Raising a lower bound with batches of operators: 4 electrons in 4 orbitals of the molecule CC1=CB1

The molecule C₃H₅B (SMILES CC1=CB1, with its heavy atoms numbered from the left). Bond lengths in Å: C2–C3 1.36; C3–B 1.48; C2–B 1.49. We keep 4 electrons in 4 localized RHF/6-31G* orbitals, and freeze the other 24. Filled in the mean field: 1 = σ(C2–C3), 2 = π(C2–C3–B). Empty: 3 = π*(C2–C3), 4 = σ*(C2–C3).

Let a_p and b_p remove an up and a down electron from orbital p, and E_pq = a_p†a_q + b_p†b_q. Then H = Σ h_pq E_pq + ½ Σ (pq|rs) (E_pq E_rs − δ_qr E_ps) is defined by these rounded integrals, with h_pq = h_qp and (pq|rs) = (qp|rs) = (rs|pq). Any others are set to zero. That can drop small repulsion integrals, apart from their mean field, which we add to h. With that and the rounding, this H is only a model of the active space. Energies are in millihartree.
h11 = −2558, h22 = −1762, h33 = −1487, h44 = −1263, h14 = −3, h23 = −10
(11|11) = 745, (11|22) = 487, (11|33) = 509, (11|44) = 670, (22|22) = 429, (22|33) = 440, (22|44) = 471, (33|33) = 500, (33|44) = 521, (44|44) = 661
(12|12) = 55, (13|13) = 22, (14|14) = 143, (23|23) = 114, (24|24) = 23, (34|34) = 39
(11|14) = 3, (11|23) = 6, (33|14) = 11, (33|23) = 14, (44|14) = 5, (44|23) = 6
(12|13) = 2, (12|34) = 41, (13|24) = 22, (13|34) = 3, (14|23) = 96

E₀ is the lowest energy of this finite-basis H for N↑ = 2 up and N↓ = 2 down electrons. Write u_p = a_p†a_p and d_p = b_p†b_p for the occupations. ⟨H⟩ is linear in the moments, the expectation values of normal-ordered products, which make up the reduced density matrices (RDMs). As H is real, we can take the state to be real, so that a product and its adjoint have the same moment. We also average every state over exchanging up and down, so that ⟨d1⟩ = ⟨u1⟩ and so on. Minimizing ⟨H⟩ over all values of the moments that meet a chosen set of necessary conditions is a semidefinite program, and gives a lower bound (the variational 2-RDM method, or bootstrap).

The N-representability conditions that we impose are:
- Sum rules: ⟨(N↑ − 2)X⟩ = ⟨(N↓ − 2)X⟩ = 0, where X is 1, a_p†a_q or b_p†b_q.
- The square O†O has ⟨O†O⟩ ≥ 0 for every real combination O of the operators in a chosen basis, so that their moment matrix ⟨A†B⟩ is positive semidefinite. It has a block for each way of changing N↑ and N↓, up to exchanging them: a†a (with b†b and 1), a†b, aa, ba, a†a†, a†b†, a and a†. Complete blocks give the P (pair), Q (hole pair) and G (particle–hole) conditions.

For a cubic operator O, the three-body terms cancel in the anticommutator {O†, O} = O†O + OO†, which we take as its square. So ⟨{O†, O}⟩ ≥ 0 is one more condition on the same moments (Erdahl). Cubic operators in the basis get blocks of their own, with entries ⟨{A†, B}⟩. The blocks are a†aa (with b†ba) and b†aa, which if complete give the T2 condition, and aaa and baa, which give T1.

This H is small enough to diagonalize, so we do that first. To make a trial state, we take the main kets of the exact lowest state, and optimize and round their amplitudes. This trial state, which we don't normalize, gives an upper bound. In its kets, pq creates the singlet pair a_p†b_q† + a_q†b_p†, and pp creates a_p†b_p†.
ψ = 1000|11 22⟩ − 130|11 33⟩ − 53|22 44⟩ − 29|14 23⟩ + 19|12 34⟩ − 12|11 44⟩ − 12|22 33⟩ + 12|33 44⟩ + 5|11 23⟩
Its energy is U ≈ −5665.170, and its correlation energy, counted from its first ket, is 37. The orbitals hold 1.99, 1.96, 0.04 and 0.01 electrons. By the gap we mean U minus the lower bound, and by a gain or loss a rise or fall of the lower bound. We also use E₀ to judge our progress and decide when to stop.

We start with every linear and quadratic operator in the basis. The bound is then −5665.922.

For a large molecule, one solve for each operator is too slow, so here we add batches of up to 5. A candidate is an operator or small group that would give its block a negative eigenvalue at the minimizer, and its square is that of the lowest eigenvector. In each round we shortlist up to 80 candidates, by cheap estimates that use ψ. Choices are made before rounding, and ties or very near ties are broken arbitrarily. Gains, losses and computed bounds follow from the rounded gaps, so a very small gain or loss shows as zero. Moments, matrix entries, weights and other diagnostics are each rounded from unrounded values, so they can disagree in the last digits, or show as zero when small. Numbers are computed in floating point unless they are called proved. Proved bounds are rounded outwards, and the windows between them come from the printed numbers, as do percentages. By the minimizer we mean the optimal moments, taken near their analytic centre if they aren't unique.

If a square averages to −v at the minimizer, forcing it up to zero should raise the bound by about kv²/2, where k is its stiffness. A new operator often gains more than that, since it allows other squares too. One extra solve gives the stiffness of every square: 1/k = gᵀ(∇²Φ)⁻¹g, where g is the gradient of that average with respect to the independent moments, and Φ = −μ Σ log det is the interior-point solver's barrier, summed over the blocks and scalar inequalities, at the central path's point with μ = gap/200.

Candidates can overlap, if they push the minimizer the same way. With C_ij = g_iᵀ(∇²Φ)⁻¹g_j, the overlap of two is C_ij/√(C_ii C_jj), and a batch's joint estimate is the maximum of w·v − wᵀCw/2 over weights w ≥ 0. We fill batches in several ways: by violation per operator, by estimate per operator, by whatever adds most to the joint estimate per operator, and by estimate within each of the two most promising blocks, if that gives a full batch that is new. We then solve again for each batch and keep the best. The gains of single candidates and pairs are shown only for comparison, and the pairs are mostly those with the lowest and highest overlaps.

The dual solution is a certificate: it writes ⟨H⟩ as the bound plus nonnegative terms, such as weighted squares. A term's slack is its value in ψ, so the slacks add up to the gap and show where the bound, or ψ, falls short. In a tight certificate, an operator's square can therefore have a large weight only if the operator nearly annihilates ψ. A certificate's split into squares isn't unique, so squares that we quote in different places can come from different splits.

Round 1. The gap is 0.752.
Slack in each block or other part of the certificate, leaving out any that rounds to zero: a†a 0.57, a†b 0.07, aa 0.02, ba 0.06, a†a† 0.02, a†b† 0.01.
Terms with most slack, taking at most one from each block: the square of a1†a4 + b1†b4 + 0.85 a2†a3 + 0.85 b2†b3 + … with weight 253 has 0.20; the square of a4†b4 + 0.95 a1†b1 + 0.5 a3†b3 + 0.5 a2†b2 + … with weight 175 has 0.06; the square of b4a1 − b1a4 + 0.51 b3a2 − 0.51 b2a3 with weight 162 has 0.05.
The candidates in any of the batches:
add | lowest eigenvector of the enlarged matrix | eigenvalue −v | eigenvector's square in ψ | k | kv²/2 | gain
a4†a3a2, b4†b3a2 | 0.9 a4†a3a2 − 0.3 b4†b3a2 | −0.00078 | 0.00029 | 380000 | 0.12 | 0.094
b1†a3a1, b2†a3a2 | 0.9 b2†a3a2 + 0.4 b1†a3a1 | −0.00091 | <0.000001 | 140000 | 0.058 | 0.042
b1†a3a2, b2†a4a2 | b1†a3a2 − 0.3 b2†a4a2 | −0.00066 | 0.000013 | 380000 | 0.083 | 0.067
b3†a3a1, b4†a4a1, b4†a3a2 | 0.7 b4†a4a1 − 0.5 b4†a3a2 + 0.4 b3†a3a1 | −0.0013 | 0.00001 | 240000 | 0.20 | 0.181
b3†a4a1, b3†a3a2, b4†a4a2 | 0.7 b3†a3a2 − 0.6 b3†a4a1 + 0.4 b4†a4a2 | −0.0014 | <0.00001 | 200000 | 0.20 | 0.176
b2a3a1, b1a4a1 | b1a4a1 + 0.3 b2a3a1 | −0.00066 | 0.000013 | 380000 | 0.083 | 0.067
b4a4a1, b4a3a2, b3a4a2 | 0.7 b4a3a2 − 0.5 b4a4a1 − 0.4 b3a4a2 | −0.0013 | 0.00001 | 240000 | 0.20 | 0.181
Some pairs of them:
one | other | overlap | gain from both
a4†a3a2, b4†b3a2 | b1†a3a2, b2†a4a2 | 0.04 | 0.133
b1†a3a1, b2†a3a2 | b1†a3a2, b2†a4a2 | −0.07 | 0.119
b1†a3a2, b2†a4a2 | b2a3a1, b1a4a1 | 1.00 | 0.067
b3†a3a1, b4†a4a1, b4†a3a2 | b4a4a1, b4a3a2, b3a4a2 | 1.00 | 0.181
The batches:
filled by | candidates | sum of estimates | joint estimate | gain
most violated | b3†a4a1, b3†a3a2, b4†a4a2; b1†a3a1, b2†a3a2 | 0.258 | 0.19 | 0.177
highest estimates | b3†a3a1, b4†a4a1, b4†a3a2; a4†a3a2, b4†b3a2 | 0.32 | 0.19 | 0.181
best joint estimate | b3†a3a1, b4†a4a1, b4†a3a2; b1†a3a2, b2†a4a2 | 0.283 | 0.19 | 0.208
block baa only | b4a4a1, b4a3a2, b3a4a2; b2a3a1, b1a4a1 | 0.283 | 0.19 | 0.208
We keep b1†a3a2, b2†a4a2, b3†a3a1, b4†a4a1 and b4†a3a2. The new certificate has b2†a4a2 in the square of b1†a3a2 − 0.2 b2†a4a2 − 0.13 b4†a3a2 − 0.12 b4†a4a1 + …, with weight 155, and its cross terms with b2†a4a2 supply 63 of the coefficient 164 of ⟨a1†b4†b3a2⟩ in ⟨H⟩.

Round 2. The gap is 0.544.
The candidates in any of the batches:
add | eigenvector | −v | in ψ | k | kv²/2 | gain
b1†a4a1 | 0.6 b4†a3a2 + 0.5 b1†a4a1 − 0.5 b4†a4a1 − 0.3 b3†a3a1 + … | −0.0000020 | 0.000047 | 4200000 | <0.001 | 0.000
b2†a2a1 | 0.8 b2†a2a1 − 0.4 b4†a4a1 + 0.3 b4†a3a2 + 0.2 b3†a3a1 + … | −0.00066 | 0.000024 | 200000 | 0.044 | 0.149
b2†a3a1 | 0.7 b1†a3a2 − 0.5 b2†a4a2 + 0.4 b4†a4a1 − 0.2 b2†a3a1 + … | −0.00011 | 0.000087 | 970000 | 0.006 | 0.015
b2†a4a3 | 0.9 b4†a4a1 + 0.3 b1†a3a2 + 0.2 b3†a3a1 − 0.01 b2†a4a3 + … | −0.000046 | 0.00011 | 11000000 | 0.012 | 0.016
b3†a4a2 | 0.8 b4†a4a1 + 0.4 b4†a3a2 + 0.3 b1†a3a2 − 0.2 b3†a4a2 + … | −0.00015 | 0.00015 | 1400000 | 0.016 | 0.035
b3†a4a3 | 0.8 b3†a4a3 + 0.4 b1†a3a2 + 0.3 b2†a4a2 + 0.06 b4†a4a1 + … | −0.00049 | 0.000060 | 190000 | 0.023 | 0.040
b4a2a1, b1a4a2 | 0.9 b4a2a1 + 0.5 b1a4a2 | −0.00060 | 0.000033 | 260000 | 0.047 | 0.144
b3a3a1, b2a4a3 | b2a4a3 + 0.2 b3a3a1 | −0.00072 | 0.00026 | 100000 | 0.026 | 0.080
b4a3a1, b1a4a3 | 0.9 b1a4a3 + 0.5 b4a3a1 | −0.00056 | 0.000033 | 310000 | 0.049 | 0.083
Some pairs of them:
one | other | overlap | gain from both
b2†a2a1 | b3a3a1, b2a4a3 | 0.97 | 0.150
b2†a3a1 | b4a3a1, b1a4a3 | −0.32 | 0.135
b3†a4a2 | b4a2a1, b1a4a2 | −0.37 | 0.189
b4a2a1, b1a4a2 | b3a3a1, b2a4a3 | 0.84 | 0.147
The batches:
filled by | candidates | sum of estimates | joint estimate | gain
most violated | b2†a2a1; b3†a4a3; b3a3a1, b2a4a3; b3†a4a2 | 0.109 | 0.073 | 0.181
highest estimates | b2†a2a1; b4a3a1, b1a4a3; b3†a4a3; b3†a4a2 | 0.132 | 0.088 | 0.186
best joint estimate | b2†a2a1; b3†a4a2; b4a2a1, b1a4a2; b1†a4a1 | 0.107 | 0.10 | 0.241
block b†aa only | b2†a2a1; b3†a4a3; b3†a4a2; b2†a4a3; b2†a3a1 | 0.101 | 0.074 | 0.314
We keep b2†a2a1, b2†a3a1, b2†a4a3, b3†a4a2 and b3†a4a3. To see why b3†a4a2 and b2†a4a3 go together, note that (b3†a4a2)†|11 33⟩ = −(b2†a4a3)†|11 22⟩. These kets have amplitudes −130 and 1000 in ψ, so they cancel in the adjoint of b3†a4a2 − 0.13 b2†a4a3. Its square averages to 0.0026 in ψ, against 0.019 for b3†a4a2 alone. The new certificate has b2†a4a3 in the square of b3†a4a2 + 0.78 b3†a3a1 − 0.42 b2†a2a1 − 0.08 b2†a4a3 + …, with weight 299, and its cross terms with b2†a4a3 supply 46 of the coefficient 228 of ⟨a2†b2†b3a3⟩ in ⟨H⟩.

Round 3. The gap is 0.230.
Slack by part: a†a 0.197, a†b 0.001, ba 0.022, a†b† 0.006, b†aa 0.004.
Terms with most slack: the square of a1†a4 + b1†b4 + 0.3 a2†a3 + 0.3 b2†b3 + … with weight 585 has 0.14.
The candidates in any of the batches:
add | eigenvector | −v | in ψ | k | kv²/2 | gain
b1†a2a1, b3†a3a2 | 0.8 b3†a3a2 + 0.6 b1†a2a1 | −0.00013 | <0.000001 | 2500000 | 0.021 | 0.015
b1†a2a1, b4†a4a2 | 0.9 b1†a2a1 − 0.5 b4†a4a2 | −0.00010 | <0.000001 | 2600000 | 0.013 | 0.011
b1†a3a1, b4†a4a3 | 0.9 b4†a4a3 − 0.5 b1†a3a1 | −0.00011 | <0.000001 | 2000000 | 0.012 | 0.014
b1†a4a1 | 0.7 b1†a4a1 − 0.7 b3†a4a3 − 0.07 b3†a4a2 − 0.06 b2†a4a2 + … | −0.00013 | 0.000001 | 2700000 | 0.023 | 0.020
b3†a2a1 | 0.5 b4†a4a1 + 0.5 b2†a4a2 + 0.5 b2†a3a1 − 0.04 b3†a2a1 + … | −0.000034 | 0.0000014 | 3500000 | 0.002 | 0.003
b3a4a1, b1a4a3 | 0.8 b3a4a1 + 0.6 b1a4a3 | −0.00013 | <0.000001 | 2500000 | 0.021 | 0.015
Some pairs of them:
one | other | overlap | gain from both
b1†a2a1, b3†a3a2 | b1†a4a1 | 0.86 | 0.020
b1†a2a1, b3†a3a2 | b3a4a1, b1a4a3 | 1.00 | 0.015
b1†a2a1, b4†a4a2 | b3†a2a1 | −0.01 | 0.016
b1†a2a1, b4†a4a2 | b3a4a1, b1a4a3 | 0.64 | 0.016
The batches:
filled by | candidates | sum of estimates | joint estimate | gain
most violated | b1†a4a1; b1†a2a1, b3†a3a2; b3a4a1, b1a4a3 | 0.065 | 0.025 | 0.020
highest estimates | b1†a4a1; b1†a2a1, b3†a3a2; b3a4a1, b1a4a3 | 0.065 | 0.025 | 0.020
best joint estimate | b1†a4a1; b1†a2a1, b4†a4a2; b3†a2a1 | 0.038 | 0.030 | 0.022
block b†aa only | b1†a4a1; b1†a2a1, b3†a3a2; b1†a3a1, b4†a4a3 | 0.056 | 0.026 | 0.021
We keep b1†a2a1, b1†a4a1, b3†a2a1 and b4†a4a2. Note that b2†a3a1|11 33⟩ = −b3†a2a1|11 22⟩. These kets have amplitudes −130 and 1000 in ψ, so they cancel in b2†a3a1 − 0.13 b3†a2a1. Its square averages to 0.0026 in ψ, against 0.019 for b2†a3a1 alone.

With 14 operators added, the bound is −5665.378 and the gap is 0.208. We stop here, because we find too few candidates to choose between batches.

To judge what completing one block would gain, we can add up kv²/2 over the negative eigenvectors that it would have at the last minimizer:
block | lowest eigenvalue | Σ kv²/2 | gain
a†aa | −0.00021 | 0.046 | 0.197
b†aa | −0.000012 | 0.002 | 0.007
aaa | 0 | 0 | 0.000
baa | −0.000012 | 0.002 | 0.007
Completing every cubic block would leave a gap of 0.011.

Call an orbital full if it holds over 1.5 electrons in ψ, empty if under 0.5, and otherwise half-full. This is what the bound loses when a whole class of operators is taken out of the basis, leaving aside the constant and any linear operators:
takes electrons from | puts them into | operators | loss
full, full | full | 2 | 0.021
empty, full | full | 4 | 0.022
empty, empty | full | 1 | 0.003
full, full | empty | 1 | 0.002
empty, full | empty | 5 | 0.024
empty, empty | empty | 1 | 0.006

The sum-of-squares certificate for the conditions that we chose, rounded to rational numbers and verified in exact arithmetic, proves E₀ ≥ −5665.379. These are some of its main squares:
weight | operator | slack
922 | b1†b4 + 0.29 a1†a4 + 0.23 a2†a3 + 0.13 b2†b3 + … | 0.096
843 | a1†a4 + 0.22 b2†b3 + 0.06 a2†a3 + 0.06 b4†b1 + … | 0.063
678 | b1†a3a2 + 0.21 b2†a3a1 − 0.19 b1†a4a1 + 0.06 b3†a4a3 + … | 0.001
464 | b4†a4a1 − 0.27 b2†a2a1 − 0.16 b3†a4a2 + 0.05 b3†a3a1 + … | 0.001
260 | b3†a4a2 − 0.98 b2†a2a1 + 0.52 b3†a3a1 − 0.08 b2†a4a3 + … | 0.001
32 | b2†a3a1 − 0.98 b3†a4a3 + 0.52 b2†a4a2 − 0.08 b3†a2a1 + … | 0.0001
Note that a1†a4|22 44⟩ = b4†b1|11 22⟩. These kets have amplitudes −53 and 1000 in ψ, so they cancel in a1†a4 + 0.053 b4†b1. Its square averages to 0.0031 in ψ, against 0.0059 for a1†a4 alone.
Since b3†a4a2 takes an electron from the nearly empty σ*(C2–C3), and its adjoint takes an electron from the nearly empty π*(C2–C3), both nearly annihilate ψ, and its square averages to only 0.019 there.
Since b2†a3a1 takes an electron from the nearly empty π*(C2–C3), and its adjoint puts an electron into the nearly full σ(C2–C3), both nearly annihilate ψ, and its square averages to only 0.019 there.

With the trial state, we have proved −5665.379 ≤ E₀ ≤ −5665.170, a window of 0.209, or 0.56% of ψ's correlation energy. Our earlier diagonalization gave E₀ ≈ −5665.178, so the lower bound is off by 0.201 and the upper by 0.008.